Free energy of the spin-½ XY model on the hyperhoneycomb lattice with two types of bond at T = 2

The infinite hyperhoneycomb lattice has sites A, B, C and D in each cell (x,y,z). With a bare letter meaning cell 0, the bonds of type 1 are the translates of A–B, A–B(0,−1,0), A–D(0,0,−1), C–D and C–D(−1,0,0); those of type 2 are the translates of B–C. Each site has Pauli matrices X, Y, Z, and H is the sum of −XᵢXⱼ − YᵢYⱼ over bonds of type 1 and (1/2) XᵢXⱼ + (1/2) YᵢYⱼ over bonds of type 2. Bound f = −T ln tr e^(−H/T) per site.

Bounds are rounded outwards (lower ones down, upper ones up). Gaps and their scale Δ come from the printed numbers, and Δ is rounded up.

Cover the lattice with copies of a tile of N sites. The product of their Gibbs states gives Nf ≤ −T ln tr e^(−H_tile/T) + ⟨cut bonds⟩ (Gibbs–Bogoliubov).

The tile 1 = C, 2 = D, 3 = A(0,0,1), 4 = B(0,0,1) has these levels, with Sᶻ = ΣZᵢ/2.
Sᶻ = 0: on ↑↑↓↓, ↑↓↑↓, ↑↓↓↑, ↓↑↑↓, ↓↑↓↑, ↓↓↑↑, [0, −2, 0, 0, 0, 0; −2, 0, −2, −2, 0, 0; 0, −2, 0, 0, −2, 0; 0, −2, 0, 0, −2, 0; 0, 0, −2, −2, 0, −2; 0, 0, 0, 0, −2, 0] gives −2√5, −2, 0 (×2), 2, 2√5
Sᶻ = ±1: on ↑↑↑↓, ↑↑↓↑, ↑↓↑↑, ↓↑↑↑, [0, −2, 0, 0; −2, 0, −2, 0; 0, −2, 0, −2; 0, 0, −2, 0] gives −1 − √5, 1 − √5, −1 + √5, 1 + √5
Sᶻ = ±2: 0
The trace is e^(2.24) + 2e^(1.62) + e^(1) + 2e^(0.62) + 4 + … ≈ 31.82, and the cut bonds average zero, so f ≤ −1.7300.

These are the bounds from the tiles found to keep the most squared coupling, with times that leave out that search.
N | bonds kept | f ≤ | time
4 | 3 of 6 | −1.7300 | 0.01 s
8 | 7 of 12 | −1.7793 | 0.02 s
12 | 11 of 18 | −1.7979 | 1 s

Now order the sites by z, then y, then x, then letter. Give each a shield, a few earlier sites, and let h be its bonds to earlier sites. By strong subadditivity, f is at least the mean over sites of ⟨h⟩ − T[S(site and shield) − S(shield)]. Each term alone is at least −T ln λmax(R), where R is e^(−h/T) traced over the site.
A has the earlier neighbours B(0,−1,0), D(0,0,−1), and R has eigenvalues 2.000, 3.178 (×2), 4.356. Its shield then grows by D(0,1,−1), D(−1,0,0), D(0,2,−1).
B has the earlier neighbour A, and R = 2.543. Its shield then grows by D(0,1,−1), D(−1,0,0), D(0,2,−1), D(0,3,−1).
C has the earlier neighbours B, D(−1,0,0), and R has eigenvalues 2.139, 2.693 (×2), 3.247. Its shield then grows by D(0,−1,0), D(1,1,−1), B(1,−1,0).
D has the earlier neighbour C, and R = 2.543. Its shield then grows by D(0,−1,0), D(1,1,−1), B(1,−1,0), D(1,0,−1).
So −(1/2) ln(4.356 × 2.543 × 3.247 × 2.543) gives f ≥ −2.26. The Markov entropy decomposition instead minimizes that mean over density matrices that agree wherever their images under H's symmetries overlap, with shields grown to k sites. Its gap to the best tiling's f ≤ −1.7979 is given relative to Δ = 0.620, the most that the best lower bound lets f lie below −T ln 2.
k | unknown averages | f ≥ | gap/Δ | time
1 | 10 | −2.1169 | 51% | 0.1 s
2 | 16 | −2.0698 | 44% | 0.1 s
3 | 74 | −2.0188 | 36% | 0.2 s
4 | 258 | −2.0070 | 34% | 0.7 s
5 | 1020 | −2.0058 | 34% | 5 s

These are some uncertified averages in the density matrices that attain those bounds, with a dash where none of them holds the sites.
average | k = 1 | k = 2 | k = 5
⟨XX⟩ on A, B | 0.491 | 0.472 | 0.451
⟨XX⟩ on A, D(0,0,−1) | 0.504 | 0.483 | 0.424
⟨XX⟩ on B, C | −0.421 | −0.413 | −0.229
⟨XX⟩ on B(0,−1,0), D(0,0,−1) | 0.558 | 0.344 | 0.187
⟨XX⟩ on A, D(0,1,−1) | – | 0.516 | 0.097
⟨XX⟩ on B, D(−1,0,0) | −0.554 | −0.557 | −0.106
⟨XX⟩ on D, D(0,−1,0) | – | 0 | 0.051
⟨XX⟩ on C, D(0,−1,0) | – | 0 | 0.055

For comparison, the high-temperature series −T ln 2 − (21/16)T⁻¹ + (123/128)T⁻³ is no bound. It is set beside the bounds on f here.
T | k = 4 ≥ | tiles ≤ | series
8 | −5.709 | −5.658 | −5.707
4 | −3.096 | −2.994 | −3.086
2 | −2.007 | −1.797 | −1.922
1 | −1.762 | −1.359 | −1.045
1/2 | −1.827 | −1.242 | 4.716